Where Temple's bound loses for ¹A′, ³A′ and ³A″ in BeH₂⁴⁺ (isosceles triangle with apex angle 90°, R = 1.25 bohr)

Two electrons move in the continuum around fixed nuclei: Be and H(2) are each a distance R from H(1), at an angle of 90°, where R = 1.25. In atomic units Ĥ = h₁ + h₂ + 1/r₁₂, with h = −∇²/2 − 4/r_Be − 1/r_H(1) − 1/r_H(2). Energies omit the nuclear repulsion, 1/1.25 + 4/1.25 + 4/1.7678 ≈ 6.263. The point group is Cs, with Be at (0.47, 0, 0), H(1) at (−0.65, −0.56, 0) and H(2) at (−1.21, 0.56, 0). In each of the sectors ¹A′ (totally symmetric), ³A′ and ³A″ (transforming like z), the levels are E₀ ≤ E₁ ≤ …, with each multiplet counted once. How is a trial function's residual spread over kinetic energy, and what does weighting it gain?

Bounds are rounded outwards (lower ones and ρ down, upper ones up), and gaps and percentages come from the printed numbers. Gaps, w and w·m are rounded up, and shares of ‖r‖² down.

Certified lower bounds on the levels of h include −9.376 (1a′), −4.101 (2a′), −3.328 (3a′), −3.206 (1a″), −2.910 (4a′), −1.943 (2a″) and −1.764 (3a″). Their sums bound the levels of Ĥ, as the repulsion is positive. Bazley's projection, 1/r₁₂ ≥ (Q r₁₂ Q)⁻¹ with Q spanned by the pairs of 29 orbitals, restores part of it:

sector | some low configurations without repulsion | Bazley's E₀ ≥ | Bazley's E₁ ≥
¹A′ | (1a′)² −18.752, 1a′ 2a′ −13.477, 1a′ 3a′ −12.704 | −16.571 | −12.572
³A′ | 1a′ 2a′ −13.477, 1a′ 3a′ −12.704, 1a′ 4a′ −12.286 | −12.669 | −11.860
³A″ | 1a′ 1a″ −12.582, 1a′ 2a″ −11.319, 1a′ 3a″ −11.140 | −11.705 | −10.772

For a normalized ψ of K symmetrized correlated Gaussians, λ = ⟨Ĥ⟩ is an upper bound and r = (Ĥ − λ)ψ is the residual. If λ < ρ ≤ E₁, then (Ĥ − E₀)(Ĥ − ρ) ≥ 0, which gives Temple's E₀ ≥ λ − ‖r‖²/(ρ − λ). Even with half its kinetic energy, h is certified to stay above −18.5. So with T the electrons' kinetic energy and any s > 0, Ĥ + c ≥ (T + s)/2 for c = 37 + s/2. Dividing the product by Ĥ + c discounts the residual's short wavelengths, and gives the weighted bound E₀ ≥ λ − μ(ρ + c)/(ρ − λ) for a certified μ ≥ 2⟨r|(T + s)⁻¹|r⟩. Both norms are rounded up far enough to cover the rounding of λ.

Both norms come from m(t) = ⟨r|exp(−tT)|r⟩, in which kinetic energies above about 1/t are damped: ‖r‖² = m(0), and μ must be at least 2∫exp(−st)m(t)dt over t > 0. That integrand is convex, so trapezoids overestimate it, and any μ ≥ Σ w·m will do. The weight w is exp(−st) times the lengths of the intervals beside t, with 2/s for the unbounded one. Each sector's first table has m for several bases, and that sum for the largest, all rounded up. Its second compares some smaller bases' gaps with their error, estimated by the height δ of their λ above the best one.

¹A′ has ρ = −12.572, s = 10 and c = 42:

t | m, K = 8 | m, K = 32 | m, K = 128 | w | w·m
0 | 39.6 | 8.64 | 1.32 | 2.00×10⁻⁷ | 2.64×10⁻⁷
2×10⁻⁷ | not computed | not computed | 0.158 | 1.00×10⁻⁶ | 1.58×10⁻⁷
1×10⁻⁶ | not computed | not computed | 0.0338 | 4.80×10⁻⁶ | 1.63×10⁻⁷
5×10⁻⁶ | not computed | 1.83 | 0.00842 | 1.90×10⁻⁵ | 1.60×10⁻⁷
2×10⁻⁵ | not computed | 0.574 | 0.00316 | 9.50×10⁻⁵ | 3.01×10⁻⁷
0.0001 | 9.42 | 0.161 | 0.000999 | 0.000480 | 4.80×10⁻⁷
0.0005 | 2.17 | 0.0414 | 0.000288 | 0.00190 | 5.48×10⁻⁷
0.002 | 0.657 | 0.0124 | 9.39×10⁻⁵ | 0.00932 | 8.76×10⁻⁷
0.01 | 0.131 | 0.00287 | 2.08×10⁻⁵ | 0.0435 | 9.05×10⁻⁷
0.05 | 0.0299 | 0.000504 | 3.18×10⁻⁶ | 0.116 | 3.69×10⁻⁷
0.2 | 0.00569 | 7.03×10⁻⁵ | 4.23×10⁻⁷ | 0.0474 | 2.01×10⁻⁸

The sum is at most 4.25×10⁻⁶. With μ = 4.25×10⁻⁶ and λ = −16.4110963 the gap is 4.25×10⁻⁶·29.428/3.8390963 ≤ 0.0000326, against Temple's 1.32/3.8390963 ≤ 0.344. So E₀ ∈ [−16.4111289, −16.4110963].

K | λ | δ | ‖r‖² | μ | Temple gap/δ | weighted gap/δ
2 | −16.067 | 0.344 | 119 | 0.714 | 99 | 17
4 | −16.329 | 0.0821 | 74.9 | 0.179 | 243 | 17
8 | −16.397 | 0.0141 | 39.6 | 0.0283 | 734 | 15
16 | −16.4089 | 0.00220 | 18.9 | 0.00477 | 2239 | 17
32 | −16.41086 | 0.000236 | 8.64 | 0.000590 | 9537 | 19

³A′ has ρ = −11.86, s = 10 and c = 42:

t | m, K = 16 | m, K = 64 | m, K = 256 | w | w·m
0 | 23.2 | 3.63 | 1.05 | 1.00×10⁻⁶ | 1.05×10⁻⁶
1×10⁻⁶ | not computed | not computed | 0.0537 | 5.00×10⁻⁶ | 2.69×10⁻⁷
5×10⁻⁶ | not computed | not computed | 0.0176 | 1.90×10⁻⁵ | 3.35×10⁻⁷
2×10⁻⁵ | not computed | 0.409 | 0.00670 | 9.50×10⁻⁵ | 6.37×10⁻⁷
0.0001 | 5.47 | 0.163 | 0.00212 | 0.000480 | 1.02×10⁻⁶
0.0005 | 1.78 | 0.0466 | 0.000771 | 0.00190 | 1.47×10⁻⁶
0.002 | 0.776 | 0.0136 | 0.000296 | 0.00932 | 2.76×10⁻⁶
0.01 | 0.205 | 0.00317 | 7.51×10⁻⁵ | 0.0435 | 3.27×10⁻⁶
0.05 | 0.0323 | 0.000647 | 1.18×10⁻⁵ | 0.116 | 1.37×10⁻⁶
0.2 | 0.00419 | 9.94×10⁻⁵ | 1.55×10⁻⁶ | 0.0474 | 7.35×10⁻⁸

The sum is at most 1.23×10⁻⁵. With μ = 1.23×10⁻⁵ and λ = −12.660323 the gap is 1.23×10⁻⁵·30.14/0.800323 ≤ 0.000464, against Temple's 1.05/0.800323 ≤ 1.32. So E₀ ∈ [−12.660787, −12.660323].

K | λ | δ | ‖r‖² | μ | Temple gap/δ | weighted gap/δ
2 | −12.287 | 0.373 | 77.3 | 0.577 | 485 | 109
4 | −12.500 | 0.160 | 54.5 | 0.199 | 532 | 59
8 | −12.599 | 0.0613 | 39.0 | 0.0870 | 861 | 58
16 | −12.644 | 0.0163 | 23.2 | 0.0284 | 1815 | 67

³A″ has ρ = −10.772, s = 10 and c = 42:

t | m, K = 16 | m, K = 64 | m, K = 256 | w | w·m
0 | 13.7 | 3.08 | 1.24 | 1.00×10⁻⁶ | 1.24×10⁻⁶
1×10⁻⁶ | not computed | not computed | 0.0837 | 5.00×10⁻⁶ | 4.19×10⁻⁷
5×10⁻⁶ | not computed | 0.265 | 0.0236 | 1.90×10⁻⁵ | 4.49×10⁻⁷
2×10⁻⁵ | 4.56 | 0.105 | 0.00885 | 9.50×10⁻⁵ | 8.41×10⁻⁷
0.0001 | 1.37 | 0.0434 | 0.00327 | 0.000480 | 1.57×10⁻⁶
0.0005 | 0.440 | 0.0153 | 0.00114 | 0.00190 | 2.17×10⁻⁶
0.002 | 0.160 | 0.00606 | 0.000463 | 0.00932 | 4.32×10⁻⁶
0.01 | 0.0416 | 0.00156 | 0.000142 | 0.0435 | 6.18×10⁻⁶
0.05 | 0.0105 | 0.000287 | 2.96×10⁻⁵ | 0.116 | 3.44×10⁻⁶
0.2 | 0.00178 | 4.37×10⁻⁵ | 4.48×10⁻⁶ | 0.0474 | 2.13×10⁻⁷

The sum is at most 2.09×10⁻⁵. With μ = 2.09×10⁻⁵ and λ = −11.693145 the gap is 2.09×10⁻⁵·31.228/0.921145 ≤ 0.000709, against Temple's 1.24/0.921145 ≤ 1.35. So E₀ ∈ [−11.693854, −11.693145].

K | λ | δ | ‖r‖² | μ | Temple gap/δ | weighted gap/δ
2 | −11.362 | 0.331 | 71.7 | 0.531 | 367 | 85
4 | −11.603 | 0.0901 | 51.7 | 0.152 | 691 | 63
8 | −11.672 | 0.0211 | 28.5 | 0.0295 | 1501 | 49

At most 2.72 m(t) of ‖r‖² can lie at kinetic energies T < 1/t, so the rest lies higher. That share is shown for the largest basis, using a lower bound on its ‖r‖². The table also gives the factors by which the error and the two norms fall as K grows, and the enclosure's width relative to the ionization energy (the ion's ground energy, from a separate trial function, less this level's upper bound: −9.374 + 16.411 = 7.037 for ¹A′, −9.374 + 12.660 = 3.286 for ³A′, −9.374 + 11.693 = 2.319 for ³A″).

sector | share of ‖r‖² | K | δ falls by | μ by | ‖r‖² by | width | seconds for the largest basis
¹A′ | 1 − 2.72·0.0338/1.30 ≥ 92% at T > 1000000 | 8 → 32 | 60 | 48 | 4.6 | 0.00046% | 8.7
³A′ | 1 − 2.72·0.0537/1.04 ≥ 85% at T > 1000000 | 4 → 16 | 9.8 | 7.0 | 2.3 | 0.014% | 30
³A″ | 1 − 2.72·0.0837/1.23 ≥ 81% at T > 1000000 | 2 → 8 | 16 | 18 | 2.5 | 0.031% | 49